Confining the equilibrium size of ¹A₁′ in two electrons on five charges 2/3 (trigonal bipyramid)

Two electrons move in the continuum around fixed point charges: X(1) and X(2) are the poles of a trigonal bipyramid with every edge R, and X(3), X(4) and X(5) go round its equator. In atomic units Ĥ = h₁ + h₂ + 1/r₁₂ + C/R, with h = −∇²/2 − (2/3)/r_X(1) − (2/3)/r_X(2) − (2/3)/r_X(3) − (2/3)/r_X(4) − (2/3)/r_X(5). Here C/R is the centres' exact repulsion, so C is 9·(4/9)/1 + (4/9)/1.633 ≈ 4.272. The point group is D3h, with X(1) at (0, 0, 0.82)R and X(3) at (0.58, 0, 0)R and the others placed by symmetry. E(R) is the lowest level in ¹A₁′ (totally symmetric). Where is its minimum, with the shape held fixed?

Bounds are rounded outwards (lower ones down, upper ones up), C is rounded down in the bound for small R, and each chord's constant term comes from its rounded slope. Gaps and percentages come from the printed numbers, and the gaps are rounded up.

At each size, h is replaced by certified lower bounds on its levels, and 1/r₁₂ by the smaller (Q r₁₂ Q)⁻¹ on a set Q of orbital pairs. That is Bazley's lower bound on E, and it also gives a ρ below the next level. A normalized ψ of K correlated Gaussians gives the upper bound λ, with residual r = (Ĥ − λ)ψ. For a shift c that makes Ĥ + c positive, (Ĥ − E)(Ĥ − ρ)/(Ĥ + c) ≥ 0. This weighted form of Temple's inequality puts E within the gap μ(ρ + c)/(ρ − λ) of λ, for a certified μ ≥ ⟨r|(Ĥ + c)⁻¹|r⟩, rounded up far enough to cover the rounding of λ. An uncertified scan with a small basis locates the well and guides the choice of sizes. At R = 2.3, where ρ = −0.156 and c = 2.093:

K | λ | weighted gap
8 | −0.7326 | 0.00428·1.937/0.5766 ≤ 0.0144
16 | −0.73401 | 0.000939·1.937/0.57801 ≤ 0.00315
32 | −0.734292 | 0.000143·1.937/0.578292 ≤ 0.000479
64 | −0.7343381 | 1.51×10⁻⁵·1.937/0.5783381 ≤ 0.0000506
128 | −0.73434271 | 1.72×10⁻⁶·1.937/0.57834271 ≤ 0.00000577

The well's lowest upper bound is U = −0.73434271, at R = 2.3. Other sizes, each with its own c, can do with fewer Gaussians where they lie well above that:

R | Bazley | ρ | K | λ | weighted gap | best lower bound L | seconds
1.1 | −0.3546 | 0.845 | 8 | −0.3165 | 0.00552·4.562/1.1615 ≤ 0.0217 | −0.3382 | 7.1
1.95 | −0.7442 | −0.036 | 32 | −0.720076 | 0.000126·2.674/0.684076 ≤ 0.000493 | −0.720569 | 12
2.24 | −0.7526 | −0.136 | 64 | −0.7339144 | 1.55×10⁻⁵·1.987/0.5979144 ≤ 0.0000516 | −0.7339660 | 30
2.295 | −0.7520 | −0.155 | 128 | −0.73433153 | 1.61×10⁻⁶·1.934/0.57933153 ≤ 0.00000538 | −0.73433691 | 95
2.3 | −0.7521 | −0.156 | 128 | −0.73434271 | 1.72×10⁻⁶·1.937/0.57834271 ≤ 0.00000577 | −0.73434848 | 91
2.327 | −0.7516 | −0.165 | 128 | −0.73433254 | 1.76×10⁻⁶·1.91/0.56933254 ≤ 0.00000591 | −0.73433845 | 100
2.38 | −0.7505 | −0.170 | 128 | −0.73398682 | 2.07×10⁻⁶·1.885/0.56398682 ≤ 0.00000692 | −0.73399374 | 95
2.7 | −0.7377 | −0.241 | 32 | −0.724979 | 0.000154·1.687/0.483979 ≤ 0.000537 | −0.725516 | 11
4.8 | −0.6064 | −0.448 | 8 | −0.6001 | 0.00573·1.252/0.1521 ≤ 0.0472 | −0.6064 | 5.7
10 | −0.4645 | −0.449 | 8 | −0.4611 | 0.00290·1.594/0.0121 ≤ 0.3821 | −0.4645 | 5.4
21 | −0.4479 | −0.447 | 8 | −0.44740 | 0.000313·1.82/0.00040 ≤ 1.42415 | −0.4479 | 11

Scaling lengths by R turns R²Ĥ into a kinetic energy plus R times a fixed potential, so R²E is concave and lies above its chords. Between sizes a and b, R²(E − U) is therefore at least its own chord less |U|(R − a)(b − R). Give each size with L > U the reach w = R√((L − U)/|U|), rounded down. By Cauchy–Schwarz, E stays above U between two sizes whose reaches add up to more than the step between them:

R | L − U | w | w + next w, against the step
1.1 | 0.39614271 | 0.807 | 1.074 > 0.85
1.95 | 0.01377371 | 0.267 | 0.3177 > 0.29
2.24 | 0.00037671 | 0.0507 | 0.05714 > 0.055
2.295 | 0.00000580 | 0.00644 | —
2.3 | −0.00000577 | no reach | —
2.327 | 0.00000426 | 0.0056 | 0.0574 > 0.053
2.38 | 0.00034897 | 0.0518 | 0.3478 > 0.32
2.7 | 0.00882671 | 0.296 | 2.296 > 2.1
4.8 | 0.12794271 | 2 | 8.06 > 5.2
10 | 0.26984271 | 6.06 | 19.16 > 11
21 | 0.28644271 | 13.1 | —

For small R, uniting the centres and dropping the electrons' repulsion (1s², charge 10/3) gives E ≥ −100/9 + 4.2721/R, which is at least −0.44 up to R = 0.4. Its reach there is 0.253, and 1.06 > 0.7 joins it to R = 1.1. For large R, the lowest level of h is above −0.3496 at R = 21 and never falls on stretching (Lieb and Simon), so from there on E ≥ −0.6992 > U. Over all R, then, E is lowest between R = 2.295 and 2.327 (±0.69%). The chords there, rounded down to R²E ≥ 3.90429063 − 3.38651917R and 3.92567996 − 3.39581888R, keep E above −0.7343485 and −0.7343687, so that minimum is in [−0.7343687, −0.73434271]. The minimum is between 0.28989826 and 0.2899243 below separated centres with one 1s electron on a charge 2/3 and one 1s electron on another charge 2/3 (−2/9 − 2/9 = −4/9), a depth known to ±0.0045%. Other ways of breaking up, or of changing shape, may lie lower. Bazley's bounds alone first exceed U at R = 1.1 and 4.8, going outwards.